Three-index conditions on a few orbitals: nitrosoketene (C₂HNO₂), (8e, 8o)

The model geometry is planar Cs, with these bond lengths in Å: C1–O1 1.15; C1–C2 1.33; C2–N 1.37; N–O2 1.21; C2–H 1.08. Angles: N–C2–C1 123°, O1–C1–C2 165°, O2–N–C2 125°, H–C2–C1 124°. Dihedrals: N–C2–C1–O1 0°, O2–N–C2–C1 0°. H is the Coulomb Hamiltonian of 8 electrons in the 8 natural orbitals of a ¹A′ CASSCF/cc-pVDZ solution, with 14 inner orbitals (13 a′, 1 a″) kept full. This finite model is defined by its integrals in double precision, and its lower bounds say nothing about the continuum.

Orbitals (Cs labels; main atomic weights):
1 (a′): σ(C2–H); C2 2p 41%, H 1s 41%
2 (a″): π(C1–O1); O1 2p 80%, C1 2p 12%
3 (a′): in-plane π(C1–O1); O1 2p 68%, C1 2p 29%
4 (a″): π(N–O2); O2 2p 61%, N 2p 34%
5 (a″): π*(N–O2); N 2p 51%, O2 2p 37%
6 (a′): in-plane π*(C1–O1); C1 2p 59%, O1 2p 29%
7 (a″): π*(C1–O1, C1–C2); C1 2p 41%, C2 2p 21%, non-valence 22%
8 (a′): σ*(C2–H); H 1s 54%, C2 2p 23%

The determinant Φ with occupations |22220000⟩ lies at −280.3694 hartree. E is H's lowest singlet eigenvalue, in millihartree (mEh) from there, and −E will be called the correlation energy. On which orbitals must T1 and T2′ be imposed to mend the DQG lower bound?

Energy bounds are rounded outwards (lower ones down, upper ones up). The gaps and percentages that follow come from the printed numbers.

⟨H⟩ is linear in the one- and two-electron density matrices (the moments), so its minimum under conditions that every state obeys is a lower bound, here certified in interval arithmetic. The minimizing moments are called the optimum. With annihilators a, occupations n = a†a and their total N, ⟨B†B⟩ ≥ 0 for any linear combination B of monomials aa (D), a†a† (Q) or a†a (G). For aaa (T1) or a†aa (T2), the three-electron terms cancel in ⟨B†B + BB†⟩ ≥ 0. T2′ is ⟨B†B + CC†⟩ ≥ 0, where C is of type a†aa and B adds single annihilators to it. The moments are spin-invariant, and obey the sum rules ⟨X(N − 8)⟩ = ⟨XS_z⟩ = 0 for X = 1 or a†a.

Full CI (900 ¹A′ functions) gives a state Ψ with the leading weights |22220000⟩ 0.901, |22202000⟩ 0.047, |22020200⟩ 0.016, |21120110⟩ 0.013, |02220002⟩ 0.0069, |20220020⟩ 0.0054 and occupations 1.984, 1.966, 1.946, 1.898, 0.105, 0.054, 0.031, 0.016. Ψ proves E ≤ −132.509 and is numerically exact, so a lower bound's gap to that is its own slack. DQG gives E ≥ −136.29 in 0.6 s, a gap of 3.781 mEh, or 2.9% of the correlation energy.

Restricted to k orbitals, T1 and T2′ are matrices with one row for each operator, or k(2k² − k + 1) spin-adapted rows. The DQG optimum, with (uncertified) occupations 1.983, 1.963, 1.942, 1.896, 0.107, 0.059, 0.034, 0.017, violates them by over 10⁻⁵ on 10 of the 28 pairs, 48 of the 56 triples and 70 of the 70 quadruples of orbitals. An eigenvalue is the least value of a condition's mean square over B with coefficients of norm 1. Each line below adds the conditions on one of the most violated sets to DQG, or on all sets of a size at once, as separate matrices.
orbitals | rows | lowest eigenvalue | E ≥ | DQG gap closed
{7,8} | 14 | −0.0021 | −136.27 | 0.5%
{2,4} | 14 | −0.0020 | −136.28 | 0.3%
{1,4,5} | 48 | −0.0047 | −136.28 | 0.3%
{2,4,5} | 48 | −0.0028 | −136.18 | 2.9%
{2,4,8} | 48 | −0.0024 | −136.27 | 0.5%
{1,2,4,5} | 116 | −0.0061 | −136.16 | 3.4%
{1,4,5,7} | 116 | −0.0060 | −136.08 | 5.6%
{1,4,5,6} | 116 | −0.0057 | −136.27 | 0.5%
{2,4,5,8} | 116 | −0.0051 | −136.16 | 3.4%
all pairs | 392 | – | −136.23 | 1.6%
all triples | 2688 | – | −135.86 | 11%
all quadruples | 8120 | – | −135.26 | 27%

Now grow the best of those quadruples, 1 [σ(C2–H)], 4 [π(N–O2)], 5 [π*(N–O2)] and 7 [π*(C1–O1, C1–C2)], by adding each time the orbital that exposes the lowest eigenvalue. The DQG optimum violates T1 on the set. Take B₁ = a₄↓a₄↑a₁↑ and B₂ = a₅↓a₅↑a₁↑ (braces are anticommutators).
rounded mean of | Ψ | DQG
{B₁†, B₁} = n₁↑n₄↑n₄↓ + (1−n₁↑)(1−n₄↑)(1−n₄↓) = 1 − n₁↑ − n₄↑ − n₄↓ + n₁↑n₄↑ + n₁↑n₄↓ + n₄↑n₄↓ | 0.9413 | 0.9498
{B₂†, B₂} = n₁↑n₅↑n₅↓ + (1−n₁↑)(1−n₅↑)(1−n₅↓) | 0.0568 | 0.0482
{B₁†, B₂} = [n₁↑ + (1−n₁↑)]a†₄↑a†₄↓a₅↓a₅↑ = a†₄↑a†₄↓a₅↓a₅↑ | −0.2157 | −0.2176
In the last column the cross term's size exceeds the Cauchy–Schwarz limit √(0.9498×0.0482) = 0.2140. For B = B₁ + 4B₂, ⟨B†B + BB†⟩ = 0.9498 + 16×0.0482 − 8×0.2176 = −0.0198, against 0.1245 in Ψ.
The DQG optimum violates T2′ on the set. Take B₁ = a†₅↓a₄↓a₁↑ and B₂ = a†₄↑a₅↑a₁↑.
rounded mean of | Ψ | DQG
{B₁†, B₁} = n₁↑n₄↓(1−n₅↓) + (1−n₁↑)(1−n₄↓)n₅↓ = n₅↓ + n₁↑n₄↓ − n₁↑n₅↓ − n₄↓n₅↓ | 0.9395 | 0.9482
{B₂†, B₂} = n₁↑(1−n₄↑)n₅↑ + (1−n₁↑)n₄↑(1−n₅↑) | 0.0572 | 0.0483
{B₁†, B₂} = [n₁↑ + (1−n₁↑)]a†₄↑a†₄↓a₅↓a₅↑ = a†₄↑a†₄↓a₅↓a₅↑ | −0.2157 | −0.2176
In the last column the cross term's size exceeds the Cauchy–Schwarz limit √(0.9482×0.0483) = 0.2140. For B = B₁ + 4B₂, ⟨B†B + BB†⟩ = 0.9482 + 16×0.0483 − 8×0.2176 = −0.0198, against 0.1291 in Ψ. With 116 rows on {1,4,5,7} (0.6 s), E ≥ −136.08: 5.6% of the DQG gap is closed.

Adding orbital 2, 3, 6 or 8 would expose an eigenvalue of −0.0025, −0.00059, −0.0034 or −0.0018, so 6 [in-plane π*(C1–O1)] is next. The previous optimum violates T1 on the enlarged set. Take B₁ = a₇↑a₆↓a₅↑, B₂ = a₇↑a₆↓a₄↑, B₃ = a₇↑a₄↑a₁↓ and B₄ = a₅↑a₄↑a₁↓.
rounded mean of | Ψ | optimum
{B₁†, B₁} = n₅↑n₆↓n₇↑ + (1−n₅↑)(1−n₆↓)(1−n₇↑) = 1 − n₅↑ − n₆↓ − n₇↑ + n₅↑n₆↓ + n₅↑n₇↑ + n₆↓n₇↑ | 0.91340 | 0.91386
{B₂†, B₂} = n₄↑n₆↓n₇↑ + (1−n₄↑)(1−n₆↓)(1−n₇↑) | 0.05310 | 0.05352
{B₃†, B₃} = n₁↓n₄↑n₇↑ + (1−n₁↓)(1−n₄↑)(1−n₇↑) | 0.01398 | 0.01197
{B₄†, B₄} = n₁↓n₄↑n₅↑ + (1−n₁↓)(1−n₄↑)(1−n₅↑) | 0.00233 | 0.00275
{B₁†, B₂} = [n₆↓n₇↑ − (1−n₆↓)(1−n₇↑)]a†₅↑a₄↑ = −(1 − n₆↓ − n₇↑)a†₅↑a₄↑ | 0.00008 | 0.00149
{B₁†, B₃} = [n₇↑ + (1−n₇↑)]a†₅↑a†₆↓a₄↑a₁↓ = a†₅↑a†₆↓a₄↑a₁↓ | 0.00053 | −0.00369
{B₁†, B₄} = [n₅↑ + (1−n₅↑)]a†₆↓a†₇↑a₄↑a₁↓ = a†₆↓a†₇↑a₄↑a₁↓ | −0.00117 | −0.02265
{B₂†, B₃} = −[n₄↑n₇↑ − (1−n₄↑)(1−n₇↑)]a†₆↓a₁↓ = (1 − n₄↑ − n₇↑)a†₆↓a₁↓ | 0.00006 | 0.00491
{B₂†, B₄} = −[n₄↑ + (1−n₄↑)]a†₆↓a†₇↑a₅↑a₁↓ = −a†₆↓a†₇↑a₅↑a₁↓ | −0.00009 | −0.00515
{B₃†, B₄} = [n₁↓n₄↑ − (1−n₁↓)(1−n₄↑)]a†₇↑a₅↑ = −(1 − n₁↓ − n₄↑)a†₇↑a₅↑ | −0.00544 | −0.00505
For B = B₁ + 2B₂ + 12B₃ + 29B₄, the last column gives ⟨B†B + BB†⟩ = 0.91386 + 4×0.05352 + 144×0.01197 + 841×0.00275 + 4×0.00149 − 24×0.00369 − 58×0.02265 + 48×0.00491 − 116×0.00515 − 696×0.00505 = −0.10845, against 1.24983 in Ψ.
The previous optimum violates T2′ on the enlarged set. Take B₁ = a†₁↓a₇↓a₆↑ and B₂ = a†₁↓a₄↓a₁↑.
rounded mean of | Ψ | optimum
{B₁†, B₁} = (1−n₁↓)n₆↑n₇↓ + n₁↓(1−n₆↑)(1−n₇↓) = n₁↓ − n₁↓n₆↑ − n₁↓n₇↓ + n₆↑n₇↓ | 0.9553 | 0.9609
{B₂†, B₂} = n₁↑(1−n₁↓)n₄↓ + (1−n₁↑)n₁↓(1−n₄↓) | 0.0002 | 0.0001
{B₁†, B₂} = [(1−n₁↓) + n₁↓]a†₆↑a†₇↓a₄↓a₁↑ = a†₆↑a†₇↓a₄↓a₁↑ | −0.0012 | −0.0226
In the last column the cross term's size exceeds the Cauchy–Schwarz limit √(0.9609×0.0001) = 0.0098. For B = B₁ + 27B₂, ⟨B†B + BB†⟩ = 0.9609 + 729×0.0001 − 54×0.0226 = −0.1866, against 1.0363 in Ψ. With 230 rows on {1,4,5,6,7} (0.9 s), E ≥ −135.93: 9.5% of the DQG gap is closed.

Adding orbital 2, 3 or 8 would expose an eigenvalue of −0.0027, −0.0016 or −0.0018, so 2 [π(C1–O1)] is next. The previous optimum violates T1 on the enlarged set. For B = a₇↑a₅↑a₂↑, {B†, B} = n₂↑n₅↑n₇↑ + (1−n₂↑)(1−n₅↑)(1−n₇↑) = 1 − n₂↑ − n₅↑ − n₇↑ + n₂↑n₅↑ + n₂↑n₇↑ + n₅↑n₇↑ has the mean 0.0006 in Ψ, but −0.0002 in that optimum.
The previous optimum violates T2′ on the enlarged set. Take B₁ = a†₄↓a₇↑a₂↑, B₂ = a†₄↓a₅↑a₄↑ and B₃ = a†₄↓a₇↑a₄↑.
rounded mean of | Ψ | optimum
{B₁†, B₁} = n₂↑(1−n₄↓)n₇↑ + (1−n₂↑)n₄↓(1−n₇↑) = n₄↓ − n₂↑n₄↓ + n₂↑n₇↑ − n₄↓n₇↑ | 0.00325 | 0.00278
{B₂†, B₂} = n₄↑(1−n₄↓)n₅↑ + (1−n₄↑)n₄↓(1−n₅↑) | 0.00052 | 0.00081
{B₃†, B₃} = n₄↑(1−n₄↓)n₇↑ + (1−n₄↑)n₄↓(1−n₇↑) | 0.00025 | 0.00014
{B₁†, B₂} = [(1−n₄↓) + n₄↓]a†₂↑a†₇↑a₅↑a₄↑ = a†₂↑a†₇↑a₅↑a₄↑ | −0.00099 | −0.00106
{B₁†, B₃} = [(1−n₄↓)n₇↑ − n₄↓(1−n₇↑)]a†₂↑a₄↑ = −(n₄↓ − n₇↑)a†₂↑a₄↑ | −0.00013 | −0.00059
{B₂†, B₃} = [n₄↑(1−n₄↓) − (1−n₄↑)n₄↓]a†₅↑a₇↑ = (n₄↑ − n₄↓)a†₅↑a₇↑ | −0.00011 | −0.00015
For B = B₁ + B₂ + 2B₃, the last column gives ⟨B†B + BB†⟩ = 0.00278 + 0.00081 + 4×0.00014 − 2×0.00106 − 4×0.00059 − 4×0.00015 = −0.00093, against 0.00183 in Ψ. With 402 rows on {1,2,4,5,6,7} (1.6 s), E ≥ −135.40: 24% of the DQG gap is closed.

Adding orbital 3 or 8 would expose an eigenvalue of −0.0043 or −0.0025, so 3 [in-plane π(C1–O1)] is next. With 644 rows on {1,2,3,4,5,6,7} (3.4 s), E ≥ −133.957: 62% of the DQG gap is closed.

Orbital 8 [σ*(C2–H)] comes last. With 968 rows on {1,2,3,4,5,6,7,8} (9.8 s), E ≥ −132.928: 89% of the DQG gap is closed, and 0.419 mEh (0.32% of the correlation energy) is left.

So 7 of the 8 orbitals, with 67% of the rows, bring 69% of what all 8 gain.